Lehmann's bounds on three ¹Σ⁺ levels of Li₂H₂⁶⁺ (line with spacings R, 3R/2 and R, R = 1.25 bohr)

Two electrons move in the continuum around fixed nuclei: Li(1), H(1), Li(2) and H(2) lie on a line in that order, with spacings R, 3R/2 and R, where R = 1.25. In atomic units Ĥ = h₁ + h₂ + 1/r₁₂, with h = −∇²/2 − 3/r_Li(1) − 1/r_H(1) − 3/r_Li(2) − 1/r_H(2). Energies omit the nuclear repulsion, 2·3/1.25 + 3/1.875 + 1/3.125 + 9/3.125 + 3/4.375 ≈ 10.286. The point group is C∞v, of whose rotations about the z axis only multiples of 45° are used to sort the states. In the sector ¹Σ⁺ (totally symmetric), the levels are E₀ ≤ E₁ ≤ …, with each multiplet counted once. Enclose the lowest few together.

Energy bounds are rounded outwards (lower ones and ρ down, upper ones up), and certified gaps are rounded up. Heights above E₀ and their percentages come from the printed bounds.

The states of h below −2.03 are counted by the eigenvalues above 1 of its Birman–Schwinger kernel. Expanding that in 1540 Sturmians, with a bound on the rest, shows that eigenvalue number 16 is at most 0.962, so there are only 15: 7×σ + 3×π + δ. Gaussian orbitals |i⟩ approximate those, and 3×π + 5×σ more allow for correlation. Bounds on their residuals prove h ≥ Σ eᵢ|i⟩⟨i| − 2.03(1 − P), where P projects on all 26. These are the main ones used below, with their radius about the centre of charge, their mean inverse distance from each kind of centre (which shows where they sit) and their e:

orbital | √⟨r²⟩ | ⟨1/r_Li(1)⟩ | ⟨1/r_H(1)⟩ | ⟨1/r_Li(2)⟩ | ⟨1/r_H(2)⟩ | e
1σ | 1.38 | 0.32 | 0.54 | 2.99 | 0.81 | −6.799
2σ | 1.90 | 2.95 | 0.85 | 0.33 | 0.23 | −6.526
3σ | 1.24 | 0.80 | 1.42 | 0.64 | 0.39 | −4.115
4σ | 2.39 | 0.32 | 0.45 | 0.94 | 1.35 | −3.338

Without repulsion a configuration has its bare energy, the sum of its e. A state with an electron outside P is only known to lie above −6.799 − 2.03 = −8.829, a ceiling on every bound from these orbitals. Bazley's projection restores part of the repulsion: by Cauchy–Schwarz, 1/r₁₂ is at least the operator that is (Q r₁₂ Q)⁻¹ on a set Q of configurations and 0 elsewhere, so that replacement lowers every level.

Alone in Q, a configuration is lifted by 1/⟨r₁₂⟩, which is less than its true ⟨1/r₁₂⟩, while the others stay at their bare energies. The lowest few are:

sector | configuration | bare | ⟨r₁₂⟩ | bare + 1/⟨r₁₂⟩ | ⟨1/r₁₂⟩
¹Σ⁺ | (1σ)² | −6.799 − 6.799 = −13.598 | 0.7362 | −12.24 | 1.87
¹Σ⁺ | 1σ 2σ | −6.799 − 6.526 = −13.325 | 3.118 | −13.00 | 0.336
¹Σ⁺ | (2σ)² | −6.526 − 6.526 = −13.052 | 0.7504 | −11.72 | 1.84
¹Σ⁺ | 1σ 3σ | −6.799 − 4.115 = −10.914 | 1.943 | −10.40 | 0.646
¹Σ⁺ | 2σ 3σ | −6.526 − 4.115 = −10.641 | 1.709 | −10.06 | 0.814
¹Σ⁺ | 1σ 4σ | −6.799 − 3.338 = −10.137 | 1.477 | −9.46 | 0.937
¹Σ⁺ | 2σ 4σ | −6.526 − 3.338 = −9.864 | 3.876 | −9.61 | 0.326

That projection supplies a ρ ≤ Eₙ. Take the lowest n Ritz functions ψ of K correlated Gaussians, with upper bounds λ and residuals r = (Ĥ − λ)ψ. If their matrix of (Ĥ − x)(Ĥ − ρ) has k negative eigenvalues, then at least k levels lie between x and ρ, so Eₙ₋ₖ > x. That is Lehmann's bound. Even with half its kinetic energy, h is certified to stay above −14. So with T the electrons' kinetic energy and any s > 0, Ĥ + c ≥ (T + s)/2 for c = 28 + s/2. Dividing the product by Ĥ + c gives a weighted bound, in which (ρ + c)μ takes the place of ‖r‖² when x is near λ, for a certified μ ≥ 2⟨r|(T + s)⁻¹|r⟩. For comparison, "one by one" estimates the gap from applying that to single functions from the top down, each taking as its ρ the better of the result for the level above and Bazley's bound on it.

¹Σ⁺ has 12·13/2 (σ⊗σ) + 6·7/2 (π⊗π) + 1·2/2 (δ⊗δ) = 100 configurations. With Q made from the lowest orbitals:

orbitals | size of Q | E₀ ≥ | E₁ ≥ | E₂ ≥ | E₃ ≥
1 | 1 | −13.325 | −13.052 | −12.240 | −10.914
2 | 3 | −13.006 | −12.230 | −11.710 | −10.914
3 | 6 | −13.003 | −12.221 | −11.688 | −10.384
4 | 10 | −13.002 | −12.198 | −11.685 | −10.379
8 | 13 | −13.002 | −12.193 | −11.681 | −10.379
15 | 35 | −13.000 | −12.159 | −11.644 | −10.348
21 | 61 | −12.999 | −12.110 | −11.629 | −10.340
26 | 100 | −12.999 | −12.044 | −11.524 | −10.334

Take n = 3, ρ = −10.334, s = 5 and c = 30.5. In brackets is each Ritz value's gap to its weighted lower bound, with both rounded outwards:

K | λ₀ | λ₁ | λ₂ | seconds
12 | −12.919 (1.664) | −11.781 (2.223) | −11.255 (2.590) | 0.3
24 | −12.961 (0.474) | −11.856 (0.626) | −11.343 (1.105) | 0.5
48 | −12.987 (0.078) | −11.874 (0.136) | −11.367 (0.210) | 1.6
96 | −12.9918 (0.0092) | −11.878 (0.020) | −11.371 (0.023) | 4.9
192 | −12.99228 (0.00086) | −11.8791 (0.0020) | −11.3719 (0.0023) | 17
384 | −12.992322 (0.000095) | −11.87923 (0.00018) | −11.37199 (0.00028) | 73

At K = 384, the certified gaps compare with the estimates from the matrix's diagonal alone:

level | ‖r‖²/(ρ − λ) | unweighted gap | μ(ρ + c)/(ρ − λ) | weighted gap | one by one
E₀ | 0.900/2.658322 ≈ 0.34 | 0.34 | 1.24×10⁻⁵·20.166/2.658322 ≈ 9.4×10⁻⁵ | 0.000095 | 0.00021
E₁ | 0.530/1.54523 ≈ 0.34 | 0.35 | 1.29×10⁻⁵·20.166/1.54523 ≈ 0.00017 | 0.00018 | 0.00049
E₂ | 0.511/1.03799 ≈ 0.49 | 0.50 | 1.40×10⁻⁵·20.166/1.03799 ≈ 0.00027 | 0.00028 | 0.00027

level | leading configurations (uncertified) | best enclosure | height above E₀
E₀ | 1σ 2σ 99% | [−12.992417, −12.992322] | —
E₁ | (1σ)² 96% | [−11.87941, −11.87923] | [1.112912, 1.113187] (±0.012%)
E₂ | (2σ)² 95% | [−11.37227, −11.37199] | [1.620052, 1.620427] (±0.012%)